Stability against breakup of a negative biexciton with hole masses 3 and 1 and electron masses 10, 1 and 1

Five point charges move in continuous three-dimensional space, with H = Σ pᵢ²/2mᵢ + Σᵢ<ⱼ qᵢqⱼ/rᵢⱼ and ħ = 1. Particles 1 to 5 have charges −1, +1, +1, −1, −1 and masses 10, 3, 1, 1, 1. E is the bottom of the spectrum, at zero total momentum, with identical particles symmetric in space. Labels such as 12 name groups of particles. Is there a bound state, and by how much?

All bounds are rounded outwards (lower ones down, upper ones up). Percentages come from the printed numbers and, except the first trial function's, are rounded down.

By the HVZ theorem the continuum starts at the lowest breakup into two fragments. A trial energy proves binding only against lower bounds on those. A fragment with no attraction counts as 0, and a pair with attraction −g/r and ν = 1/mᵢ + 1/mⱼ has −g²/(2ν). Triples are bounded below by a verified local energy (Barta) or by their pairs, and quadruples by a splitting into triples. Upper bounds come from Gaussians or from their own breakups. Rounded outwards:
12: g = 1, ν = 13/30, energy [−1.153847, −1.153846]
13: g = 1, ν = 1.1, energy [−0.454546, −0.454545]
24, 25: g = 1, ν = 4/3, energy −0.375
34, 35: g = 1, ν = 2, energy −0.25
123: [−1.155580, −1.153846], not shown to be below its pair 12
124, 125: [−1.155440, −1.153846], not shown to be below its pair 12
134, 135: [−0.455260, −0.454545], not shown to be below its pair 13
234, 235: [−0.375825, −0.375000], not shown to be below its pair 24
245: [−0.394995, −0.392138], at least 4.5% below its pair 24
345: [−0.263795, −0.262004], at least 4.8% below its pair 34
1234, 1235: [−1.432843, −1.403846]
1245: [−1.155451, −1.153846]
1345: [−0.489451, −0.454545]
2345: [−0.733464, −0.647655]

The breakups, up to symmetry, are:
fragments | their charges | energy
345 + 12 | −1, 0 | [−1.417642, −1.415850]
124 + 35 | −1, 0 | [−1.405440, −1.403846]
1234 + 5 | 0, −1 | [−1.432843, −1.403846]
123 + 45 | +1, −2 | [−1.155580, −1.153846]
1245 + 3 | −2, +1 | [−1.155451, −1.153846]
245 + 13 | −1, 0 | [−0.849541, −0.846683]
134 + 25 | −1, 0 | [−0.830260, −0.829545]
2345 + 1 | 0, −1 | [−0.733464, −0.647655]
1345 + 2 | −2, +1 | [−0.489451, −0.454545]
234 + 15 | +1, −2 | [−0.375825, −0.375000]
145 + 23 | −3, +2 | 0
The threshold is in [−1.432843, −1.415850].

A first trial function is exp(−Σ aᵢⱼrᵢⱼ²), with a₁₂ = 1.5, a₁₃ = 0.0016, a₂₄ = a₂₅ = 0.0011, a₃₄ = a₃₅ = 0.029 and the rest zero. Its kinetic energy is (3/2)Σaν ≈ (3/2)(1.5 × 13/30 + 0.0016 × 1.1 + 2 × 0.0011 × 4/3 + 2 × 0.029 × 2) ≈ 1.156. Each ⟨1/r⟩ is √(8/(πΩ)), where Ω is the pair's resistance in a network of conductances aᵢⱼ: Ω₁₂ = 0.6663, Ω₁₃ = 269.1, Ω₁₄ = Ω₁₅ = 283.0, Ω₂₃ = 269.0, Ω₂₄ = Ω₂₅ = 282.9, Ω₃₄ = Ω₃₅ = 33.58, Ω₄₅ = 66.45. The potential energy is −1.955 − 0.09728 + 2 × 0.09486 + 0.09730 − 2 × 0.09488 − 2 × 0.2754 + 0.1958 ≈ −2.310. The total, about −1.154, is 19% short of −1.432843.

Sums of such Gaussians, symmetrized and with every aᵢⱼ locally optimized as a random search adds terms, under a growing cap on their widths, give in ball arithmetic the upper bounds U. Margins are relative, and rounded down.
Gaussians | U | margin below −1.432843 | below −1.415850 (no proof) | seconds
1 | −1.1956 | −16.6% | −15.6% | 0.06
4 | −1.3888 | −3.08% | −1.92% | 0.3
12 | −1.4102 | −1.59% | −0.400% | 0.8
35 | −1.415226 | −1.23% | −0.0441% | 1.8
100 | −1.415792 | −1.20% | −0.00410% | 5.2
300 | −1.415820 | −1.19% | −0.00212% | 29

The best U stays 3.0×10⁻⁵ above the fragments' upper bound, with ⟨r₂₄⟩ = 120 in the last trial state. So no binding is found, though these bounds don't exclude it. A separate splitting of H into triples gives E ≥ −1.7171, so the binding energy is at most 0.302.